The anatomy of a DQG certificate for GaH₂, (5e, 6o)

The model geometry is C2v, with these bond lengths in Å: each Ga–H 1.60. Angle: H1–Ga–H2 120°. H is the Coulomb Hamiltonian of 5 electrons in the 6 natural orbitals of a ²A₁ CASSCF/cc-pVDZ solution, with 14 inner orbitals (7 a₁, 1 a₂, 3 b₁, 3 b₂) kept full. This finite model is defined by its integrals in double precision, and its lower bounds say nothing about the continuum.

Orbitals (C2v labels; main atomic weights):
1 (a₁): σ(Ga–H); Ga 4s 51%, H 1s 45%
2 (b₂): σ(Ga–H); H 1s 60%, Ga 4p 39%
3 (a₁): on Ga; Ga 4p 64%, Ga 4s 26%
4 (a₁): σ*(Ga–H); H 1s 43%, Ga 4p 30%
5 (b₂): σ*(Ga–H); Ga 4p 56%, H 1s 39%
6 (b₁): Ga 4pπ

The determinant Φ with occupations |221000⟩ and unpaired spins up lies at −1924.3239 hartree. E is H's lowest doublet eigenvalue, in millihartree (mEh) from there, and −E will be called the correlation energy. Which spin and symmetry blocks of the D, Q and G conditions carry the lower bound, and which squares hold its slack?

Energy bounds are rounded outwards (lower ones down, upper ones up). The gaps and percentages that follow come from the printed numbers, except the channels' shares in Φ and Ψ, which are rounded to add up to 100%.

⟨H⟩ is linear in the one- and two-electron density matrices (the moments), so its minimum under conditions that every state obeys is a lower bound, here certified in interval arithmetic. The minimizing moments are called the optimum. With annihilators a, occupations n = a†a and their total N, ⟨B†B⟩ ≥ 0 for any linear combination B of monomials aa (D), a†a† (Q) or a†a (G). For aaa (T1) or a†aa (T2), the three-electron terms cancel in ⟨B†B + BB†⟩ ≥ 0. T2′ is ⟨B†B + CC†⟩ ≥ 0, where C is of type a†aa and B adds single annihilators to it. The moments are averaged over the doublet (Φ's and Ψ's below, too), and obey the sum rules ⟨S²⟩ = 3/4 and ⟨X(N − 5)⟩ = 0 for X = 1 or a†a. So the 5 electrons form 4 singlet and 6 triplet pairs, and the 7 holes 15/2 and 27/2. The singlet operators are P(p,q) = (a_p↑a_q↓ + a_q↑a_p↓)/√2, P(p,p) = a_p↑a_p↓ and C(p,q) = (a†_p↑a_q↑ + a†_p↓a_q↓)/√2, and the triplets are represented by R(p,q) = a_p↑a_q↑ and M(p,q) = a†_p↑a_q↓. Each condition thus splits into a singlet and a triplet channel, which are matrices with a row for each operator.

Full CI (59 ²A₁ functions) gives a state Ψ with the leading weights |221000⟩ 0.967, |111110⟩ 0.0065, |201200⟩ 0.0049, |120002⟩ 0.0032, |202100⟩ 0.0029, |021002⟩ 0.0026 and occupations 1.974, 1.967, 0.999, 0.029, 0.019, 0.012. Ψ proves E ≤ −35.1935 and is numerically exact, so a lower bound's gap to that is its own slack. DQG gives E ≥ −43.02 in 0.03 s, a gap of 7.8265 mEh, or 22% of the correlation energy.

The multipliers found write H − L = Σ w B†B, with L the bound and w ≥ 0 in mEh, up to the sum rules and the spin average. So in Φ the squares add up to −L = 43.02 mEh. These are the largest, with the leading terms of each normalized B (all such details are uncertified).
block | terms of B that annihilate Φ | its other terms | w | ⟨B†B⟩ in Φ | product
G triplet A₁ | 0.70 M(2,5) − 0.55 M(1,4) − 0.24 M(4,4) + … | 0.07 M(4,3) − 0.07 M(5,2) + 0.06 M(4,1) + 0.03 M(3,1) + 0.02 M(3,3) | 611 | 0.012 | 7.33
G triplet B₂ | 0.67 M(1,5) − 0.60 M(2,4) + 0.29 M(4,5) + … | 0.09 M(3,2) + 0.08 M(4,2) − 0.05 M(5,1) | 577 | 0.012 | 6.92
Q singlet A₁ | 0.72 P†(1,1) + 0.63 P†(2,2) + 0.14 P†(3,3) + … | 0.10 P†(4,4) + 0.06 P†(5,5) + 0.06 P†(6,6) + 0.05 P†(3,4) | 239 | 0.019 | 4.54
D singlet A₁ | 0.96 P(6,6) + … | −0.10 P(1,3) + 0.09 P(1,1) + 0.02 P(2,2) | 326 | 0.013 | 4.24
That is 54% of the sum.

In Ψ they add up to the gap, and the bound would be exact if every B annihilated Ψ. These are the largest there.
block | terms of B that annihilate Φ | its other terms | w | ⟨B†B⟩ in Ψ | product
G singlet B₂ | 0.51 C(1,2) − 0.45 C(3,5) + 0.37 C(2,4) + … | 0.06 C(4,2) − 0.04 C(5,3) − 0.01 C(5,1) + 0.01 C(3,2) | 493 | 0.0020 | 0.986
G triplet A₁ | 0.81 M(1,1) − 0.45 M(1,3) − 0.28 M(2,5) + … | −0.03 M(3,1) − 0.02 M(4,1) + … | 179 | 0.0053 | 0.949
G triplet A₁ | 0.70 M(2,5) − 0.55 M(1,4) − 0.24 M(4,4) + … | 0.07 M(4,3) − 0.07 M(5,2) + 0.06 M(4,1) + 0.03 M(3,1) + 0.02 M(3,3) | 611 | 0.00098 | 0.599
G triplet B₂ | 0.67 M(1,5) − 0.60 M(2,4) + 0.29 M(4,5) + … | 0.09 M(3,2) + 0.08 M(4,2) − 0.05 M(5,1) | 577 | 0.00079 | 0.456
That is 38% of the sum.

Each channel's share of those two sums, over all its squares before rounding, and the bound without it:
channel | rows | in Φ | in Ψ | E ≥ without it | factor on the gap
D singlet | 21 | 29% | 16% | −51.74 | ×2.11
D triplet | 15 | < 1% | 4% | −43.84 | ×1.10
Q singlet | 21 | 19% | 14% | −45.56 | ×1.32
Q triplet | 15 | < 1% | < 1% | −43.02 | ×1.00
G singlet | 36 | 18% | 32% | −53.51 | ×2.34
G triplet | 36 | 34% | 34% | −48.75 | ×1.73

Without the G singlet, the optimum violates G, for example on orbitals 1, 2 [σ(Ga–H)], 3 [on Ga] and 5 [σ*(Ga–H)]. Take B₁ = a†₃↑a₁↑, B₂ = a†₂↑a₅↑ and B₃ = a†₂↓a₅↓.
rounded mean of | Ψ | optimum
B₁†B₁ = n₁↑(1−n₃↑) = n₁↑ − n₁↑n₃↑ | 0.494 | 0.499
B₂†B₂ = (1−n₂↑)n₅↑ = n₅↑ − n₂↑n₅↑ | 0.006 | 0.014
B₃†B₃ = (1−n₂↓)n₅↓ = n₅↓ − n₂↓n₅↓ | 0.006 | 0.014
B₁†B₂ = a†₁↑a₃↑a†₂↑a₅↑ = a†₁↑a†₂↑a₅↑a₃↑ | 0.005 | 0.081
B₁†B₃ = a†₁↑a₃↑a†₂↓a₅↓ = a†₁↑a†₂↓a₅↓a₃↑ | 0.020 | 0.078
B₂†B₃ = a†₅↑a₂↑a†₂↓a₅↓ = −a†₂↓a†₅↑a₅↓a₂↑ | 0.000 | −0.001
For B = B₁ − 3B₂ − 3B₃, the last column gives ⟨B†B⟩ = 0.499 + 9×0.014 + 9×0.014 − 6×0.081 − 6×0.078 − 18×0.001 = −0.221, against 0.452 in Ψ.

Without the D singlet, the optimum violates D, for example on orbitals 3 [on Ga] and 6 [Ga 4pπ]. Take B₁ = a₆↓a₆↑ and B₂ = a₃↓a₃↑.
rounded mean of | Ψ | optimum
B₁†B₁ = n₆↑n₆↓ | 0.006 | 0.008
B₂†B₂ = n₃↑n₃↓ | 0.006 | 0.000
B₁†B₂ = a†₆↑a†₆↓a₃↓a₃↑ | −0.001 | −0.080
In the last column B₂ has a mean square of about zero, which by Cauchy–Schwarz leaves no room for such a cross term. For B = B₁ + B₂, ⟨B†B⟩ = 0.008 + 0.000 − 2×0.080 = −0.152, against 0.010 in Ψ.

Without the G triplet, the optimum violates G, for example on orbital 1 [σ(Ga–H)]. For B = a†₁↑a₁↓, B†B = (1−n₁↑)n₁↓ = n₁↓ − n₁↑n₁↓ has the mean 0.007 in Ψ, but −0.011 in that optimum.

Without the Q singlet, the optimum violates Q, for example on orbitals 2 [σ(Ga–H)] and 3 [on Ga]. Take B₁ = a†₂↑a†₂↓ and B₂ = a†₃↑a†₃↓.
rounded mean of | Ψ | optimum
B₁†B₁ = (1−n₂↑)(1−n₂↓) = 1 − n₂↑ − n₂↓ + n₂↑n₂↓ | 0.011 | 0.005
B₂†B₂ = (1−n₃↑)(1−n₃↓) = 1 − n₃↑ − n₃↓ + n₃↑n₃↓ | 0.006 | 0.000
B₁†B₂ = a₂↓a₂↑a†₃↑a†₃↓ = a†₃↑a†₃↓a₂↓a₂↑ | 0.000 | −0.054
In the last column B₂ has a mean square of about zero, which by Cauchy–Schwarz leaves no room for such a cross term. For B = B₁ + B₂, ⟨B†B⟩ = 0.005 + 0.000 − 2×0.054 = −0.103, against 0.017 in Ψ.

Without the D triplet, the optimum violates D, for example on orbitals 1, 2 [σ(Ga–H)] and 4, 5 [σ*(Ga–H)]. Take B₁ = a₄↑a₁↑ and B₂ = a₅↑a₂↑.
rounded mean of | Ψ | optimum
B₁†B₁ = n₁↑n₄↑ | 0.0098 | 0.0058
B₂†B₂ = n₂↑n₅↑ | 0.0037 | −0.0003
B₁†B₂ = a†₁↑a†₄↑a₅↑a₂↑ | 0.0048 | 0.0028
The last column's −0.0003 for B₂ is already impossible, and the cross term makes it worse. For B = B₁ − 2B₂, ⟨B†B⟩ = 0.0058 − 4×0.0003 − 4×0.0028 = −0.0066, against 0.0054 in Ψ.

Dropping a single symmetry block of G gives these lower bounds, and factors on the gap.
symmetry | rows | singlet | triplet
A₁ | 14 | −47.54 (×1.58) | −48.22 (×1.66)
A₂ | 4 | −43.02 (×1.00) | −43.02 (×1.00)
B₁ | 6 | −43.13 (×1.01) | −43.02 (×1.00)
B₂ | 12 | −48.47 (×1.70) | −44.52 (×1.19)

Adding three-index channels to DQG, one at a time:
added | rows | E ≥ | gap closed | seconds
T1 doublet | 70 | −38.42 | 59% | 0.05
T1 quartet | 20 | −42.72 | 3.8% | 0.04
T2′ doublet | 222 | −35.3728 | 98% | 0.2
T2′ quartet | 90 | −38.73 | 55% | 0.06
all four | 402 | −35.3326 | 98% | 0.3